The vertical singlet–triplet gap of quinoline, by partitioning

Quinoline, C₉H₇N, has the SMILES c1ccc2ncccc2c1, whose order numbers its heavy atoms. It is held planar, with these (y, z) in Å: C1 (0.55, −2.35), C2 (−0.87, −2.32), C3 (−1.54, −1.12), C4 (−0.83, 0.11), N5 (−1.53, 1.28), C6 (−0.85, 2.41), C7 (0.56, 2.49), C8 (1.29, 1.32), C9 (0.61, 0.08), C10 (1.27, −1.18). Hydrogens lie on the outer bisectors, with C–H = 1.09 Å. Ĥ is the Coulomb Hamiltonian of 8 of its 10 valence π electrons (60 electrons in all are frozen) in 8 orbitals: π₂² π₃² π₄² π₅² of Hartree–Fock (RHF) in 6-31G, and the lowest 4 of the 5 virtual π combinations closest to the STO-3G space. Its rounded integrals define a finite-basis problem, not the continuum one. Energies are in mEh, with totals counted from E(RHF) = −399.192 Eh. The Fock levels are π₂ −466 (21% on C1), π₃ −413 (27% on C8), π₄ −329, π₅ −308, π₆ 149 (22% on C8), π₇ 197 (22% on C4), π₈ 274 and π₉ 360. Percentages are uncertified weights of orbitals on atoms and, below, of vectors in excitations i → a of the RHF determinant (only the largest are listed). The active orbitals are then relaxed to minimize the mean energy of the two states below (CASSCF), and keep their names.

Bound G = E(triplet) − E(singlet) between the lowest states of each spin in these orbitals (labels in Cs), from growing sets of perturbatively selected configurations. Bounds are rounded outwards. Widths are taken from the printed bounds; other table entries, intermediate steps and diagnostics use unrounded values.

As an exception, the bounds on G come from the printed bounds on the two energies. The Ritz bound U is rounded up.

Each set starts from the heaviest configuration in its spin's lowest state, as found by an untimed diagonalization. The kept configurations give a Ritz bound U, with residual r. Replacing Ĥ's block among the others by anything smaller gives a lower bound, as a small Schur complement. Two choices are a flat floor q, and a scaled diagonal U + κ(D − U), with D each configuration's mean energy. The best q and κ are found from that whole block, and proved by Cholesky factorizations. For small r, the scaled bound is usually about U − e₂/κ, where e₂ = Σr²/(D − U) is the second-order correction.

The singlet (1764 ¹A′ states) starts from RHF's occupations. Its largest second-order terms are 11.8 (π₄ π₅ → π₆ π₇), 7.12 (π₃ π₅ → π₆ π₈) and 5.86 (π₄² → π₇²). With a residual norm of 239.79 and q = 105, the flat bound is 53.27 − √(51.73² + 239.79²) ≈ −192.1.
kept | ms | U | ‖r‖ | q | flat bound | e₂ | κ | scaled bound | state that limits κ
1 | 2600 | 1.6 | 240 | 105 | −192.1 | 83.2 | 0.23 | −170.2 | 28% π₄ → π₆
7 | 1800 | −27.1 | 215 | 106 | −194.1 | 56.1 | 0.28 | −159.5 | 30% π₄ → π₆
29 | 1400 | −61.0 | 152 | 110 | −167.2 | 22.8 | 0.34 | −124.6 | 30% π₄ → π₆
107 | 1400 | −81.0 | 89.5 | 208 | −116.1 | 6.03 | 0.48 | −95.3 | 8.9% π₄ π₅ → π₇²
312 | 1400 | −86.2 | 49.3 | 290 | −94.6 | 1.63 | 0.55 | −89.6 | 9.8% π₃ π₄ → π₆²
795 | 2700 | −87.86 | 18.9 | 612 | −88.43 | 0.215 | 0.62 | −88.24 | 6.8% π₂ π₄ π₅ → π₇² π₈
With 312 kept, the scaled bound is 1.5 under the uncertified −88.102, and the flat one 6.5. Plain U − e₂ is no bound: with 1 kept it gives −81.6, above that −88.102.

The triplet (2352 ³A′ states) starts from π₅ → π₆. Left outside is a state that is 52% π₄ → π₆, too low for a useful κ. With a residual norm of 239.37 and q = 94, the flat bound is 126.38 − √(32.38² + 239.37²) ≈ −115.2.
kept | ms | U | ‖r‖ | q | flat bound | e₂ | κ | scaled bound | state that limits κ
1 | 2700 | 158.8 | 239 | 94 | −115.2 | – | – | – | 52% π₄ → π₆
9 | 2300 | 114.2 | 219 | 94 | −117.3 | – | – | – | 52% π₄ → π₆
36 | 4600 | 84.4 | 185 | 136 | −91.2 | 40.8 | 0.17 | −49.9 | 29% π₅ → π₇
131 | 3800 | 52.1 | 118 | 147 | −55.9 | 13.1 | 0.29 | 4.7 | 44% π₅ → π₇
401 | 6300 | 41.0 | 71.9 | 218 | −18.4 | 4.06 | 0.43 | 30.1 | 32% π₄ → π₈
1059 | 6800 | 37.0 | 31.4 | 282 | 25.0 | 0.682 | 0.61 | 35.6 | 3.6% π₄ π₅² → π₇² π₈
With 401 kept, the scaled bound is 6.1 under the uncertified 36.161, and the flat one 55. Plain U − e₂ is no bound: with 36 kept it gives 43.6, above that 36.161. Ignoring the signs outside the kept 401, as Gershgorin's discs do, would cut κ from 0.43 to −1.22.

Row by row, with the better lower bound, G lies in [−116.8, 329.0], [−90.2, 273.7], [11.1, 209.0], [85.7, 147.4], [116.3, 130.6] and [123.46, 125.24]. The last is [3.359, 3.408] eV, with a width of 1.4% of the uncertified |G| = 124.3 mEh. In this space the singlet is lower, as row 3 is the first to show.